An infinite octahedral (1T) layer of CdBr₂, with a cell of 7.8 bohr and model ions

The sheet has two axes of 7.8 bohr at 120°, and each cell holds Cd at (0, 0, 0) and Br at ±(1/3, 2/3, 2.95), given as two fractions of those axes and a height z in bohr. The atoms are clamped model ions, with Z = 2, r_c = 1 for Cd, and Z = 7, r_c = 0.8 for Br. They repel as point charges, and attract an electron by −Z[erf(2r/r_c + 2) + erf(2r/r_c − 2)]/2r. Electrons, N = 16 per cell, move in all of three-dimensional space with kinetic energy p²/2 and repulsion 1/r (atomic units). Bound the ground-state energy per cell, e, in the limit of large periodic supercells. Then do the same for a second geometry (sheet of corner-sharing squares), with N = 16. That sheet has two perpendicular axes of 10.1 bohr, and each cell holds Cd at (0, 0, 0) and Br at (1/2, 0, 0), (0, 1/2, 0), given as two fractions of those axes and a height z in bohr.

Bounds are rounded outwards (lower ones down, upper ones up). Gaps, percentages and bounds on energy differences come from the printed numbers.

From below. Replace the repulsion by erf(r/s)/r with s = 1.4, which is smaller and has a positive Fourier transform. Its energy then lies above its tangent at any reference charge (Onsager). Neutralize each ion by Gaussian clouds ∝ exp(−r²/w²), with the charges Cd 2 (w = 3.1); Br 7 (w = 1.6). The electrons become independent, and a cloud of charge q adds q erf(r/√(w² + s²))/r to its ion's potential, which makes it short-ranged:

r | 0.4 | 0.8 | 2 | 3 | 4
Cd | 0.44 | −0.063 | −0.40 | −0.14 | −0.048
Br | 2.3 | −0.83 | −0.64 | −0.11 | −0.014

The constants per cell are −N/(s√π) = −6.448 for the electrons' self-energy, −21.270 for the clouds', and 0.699 from the leftover repulsions Σqq′ erfc(d/√(w² + w′² + s²))/d between sites at distance d. They come from these pairs, at unrounded d:

pair | d | number per cell | energy
Cd–Br | 5.384 | 6 | 0.668
Br–Br | 7.422 | 3 | 0.002
Cd–Cd | 7.800 | 3 | 0.025
Br–Br | 7.800 | 6 | 0.001
Cd–Br | 9.477 | 6 | 0.003
others | – | – | 8×10⁻⁵

Neumann walls can only lower the levels, so cut space at a centred slab of thickness 15. Outside it the potential exceeds −0.0044, so nothing there lies below the Fermi level, −0.176. Each screened ion's potential is negative from the walls on, so adding its mirror images lowers the potential inside and makes it periodic. Those bands are certified with 1957 cosine and plane waves, where a Schur complement for the others costs 0.047, and on 64 k-points, where concavity in k costs 0.036. With both allowances they sum to at least −5.307, and the occupied ones, with all but the farthest waves' part of that complement, are:

band | near k = 0 | sampled range | electrons | energy
1 | −0.699 | −0.699 to −0.690 | 2 | −1.386
2 | −0.691 | −0.691 to −0.688 | 2 | −1.377
3 | −0.257 | −0.267 to −0.256 | 2 | −0.521
4 | −0.185 | −0.238 to −0.185 | 2 | −0.447
5 | −0.182 | −0.224 to −0.182 | 2 | −0.413
6 | −0.182 | −0.208 to −0.182 | 2 | −0.392
7 | −0.177 | −0.191 to −0.177 | 2 | −0.370
8 | −0.176 | −0.184 to −0.176 | 2 | −0.361
The energies total −5.267. Concavity, the farthest waves and rounding take off another 0.040.

From above. Take Bloch orbitals that vanish on the walls (1836 waves, periodic parts frozen around each of 16 k-points). Confining the electric field to the slab can only raise its energy (Thomson), which bounds the electrostatics by an Ewald sum over mirror images, whose cores only repel. The freezing damps exchange at separation r by no more than a factor 1 − (r/14)², and what lies beyond is negative and dropped.

trial state | kinetic | ions and Hartree ≤ | exchange ≤ | e ≤ | time
unpolarized | 8.882 | −31.194 | −5.002 | −27.31 | 22 s

The lower bound depends on the clouds as follows, each with its own s. The sums list the three constants in the order above, and gaps are relative to the trial state's exchange energy.

clouds | s | constants + bands | e ≥ | gap to −27.31, over 5.002 | time
points (w = 0) | 2.3 | −3.925 − 25.021 + 0.015 − 6.830 | −35.77 | 169% | 22 s
Cd 2 (w = 3.1); Br 7 (w = 1.6) | 1.4 | −6.448 − 21.270 + 0.699 − 5.307 | −32.33 | 100% | 22 s

At fixed clouds, s trades two losses, measured here in the best trial state: the dropped repulsion erfc(r/s)/r, mirror images included, and the energy of the density's fluctuations about its mean.

s | dropped repulsion | fluctuations | constants + bands | e ≥
0.63 | 0.423 | 9.70 | −14.329 − 24.049 + 0.517 − 1.302 | −39.17
0.98 | 1.02 | 4.98 | −9.211 − 22.925 + 0.580 − 2.275 | −33.84
1.4 | 2.04 | 2.71 | −6.448 − 21.270 + 0.699 − 5.307 | −32.33
1.8 | 3.23 | 1.70 | −5.015 − 19.599 + 0.866 − 9.091 | −32.84
2.1 | 4.20 | 1.26 | −4.299 − 18.375 + 1.031 − 12.114 | −33.76

The walls can also be moved in. The spreads are the electrons' uncertified rms z.

slab | potential outside ≥ | e ≥ (Neumann) | spread | e ≤ (Dirichlet) | spread
11 | −0.26 | −33.05 | some at the floor | −26.79 | 2.91
13 | −0.039 | −32.38 | 3.10 | −27.24 | 3.01
15 | −0.0044 | −32.33 | 3.07 | −27.31 | 3.05

So −32.33 ≤ e ≤ −27.31, a gap of 0.314 per electron. Per cell it is 100% of the trial exchange energy and 18% of the upper bound's size. Narrowing the slab to 11 costs 0.72 below and 0.52 above, and there the proved floor outside, which is not sharp, limits the Fermi level. At s = 1.4 the two losses make up 40.6% and 54.0% of the gap, and the band sum's allowances 1.7%, which leaves 3.7% for the rest.

The second sheet. With s = 1.4 and the clouds Cd 2 (w = 3.3); Br 7 (w = 1.6), the pair terms include 0.764 from 4 Cd–Br at 5.050, 0.004 from 4 Br–Br at 7.142 and 0.003 from 2 Cd–Cd at 10.10. In a slab of 12, the floor outside is −0.0062 and the bands fill to −0.153:

band | parity | near k = 0 | sampled range | electrons | energy
1 | even in z | −0.703 | −0.703 to −0.697 | 2 | −1.399
2 | even in z | −0.692 | −0.697 to −0.692 | 2 | −1.389
3 | even in z | −0.262 | −0.314 to −0.262 | 2 | −0.570
4 | even in z | −0.249 | −0.249 to −0.213 | 2 | −0.468
5 | even in z | −0.183 | −0.213 to −0.183 | 2 | −0.398
6 | odd in z | −0.201 | −0.201 to −0.187 | 2 | −0.387
7 | odd in z | −0.178 | −0.188 to −0.178 | 2 | −0.367
8 | even in z | −0.172 | −0.178 to −0.153 | 2 | −0.340
The energies total −5.318. Concavity, the farthest waves and rounding take off another 0.064.

trial state | kinetic | ions and Hartree ≤ | exchange ≤ | e ≤ | time
unpolarized | 8.836 | −31.172 | −4.993 | −27.32 | 7 s

clouds | s | constants + bands | e ≥ | gap to −27.32, over 4.993 | time
points (w = 0) | 2.2 | −4.103 − 26.158 + 0.013 − 5.503 | −35.76 | 169% | 8 s
Cd 2 (w = 3.3); Br 7 (w = 1.6) | 1.4 | −6.448 − 21.243 + 0.772 − 5.382 | −32.31 | 100% | 7 s

s | dropped repulsion | fluctuations | constants + bands | e ≥
0.63 | 0.419 | 9.70 | −14.329 − 24.019 + 0.612 − 1.429 | −39.17
0.98 | 1.01 | 4.98 | −9.211 − 22.896 + 0.668 − 2.414 | −33.86
1.4 | 2.02 | 2.71 | −6.448 − 21.243 + 0.772 − 5.382 | −32.31
1.8 | 3.19 | 1.70 | −5.015 − 19.574 + 0.909 − 9.157 | −32.84
2.1 | 4.14 | 1.25 | −4.299 − 18.351 + 1.045 − 12.157 | −33.77

slab | potential outside ≥ | e ≥ (Neumann) | spread | e ≤ (Dirichlet) | spread
7 | −0.18 | −32.52 | some at the floor | −27.07 | 1.15
10 | −0.022 | −32.32 | 1.26 | −27.31 | 1.26
12 | −0.0062 | −32.31 | 1.25 | −27.32 | 1.28

So −32.31 ≤ e ≤ −27.32, a gap of 0.312 per electron. Per formula unit, the second energy minus the first lies between −5.00 and 5.01, though the upper bounds alone differ by −0.01.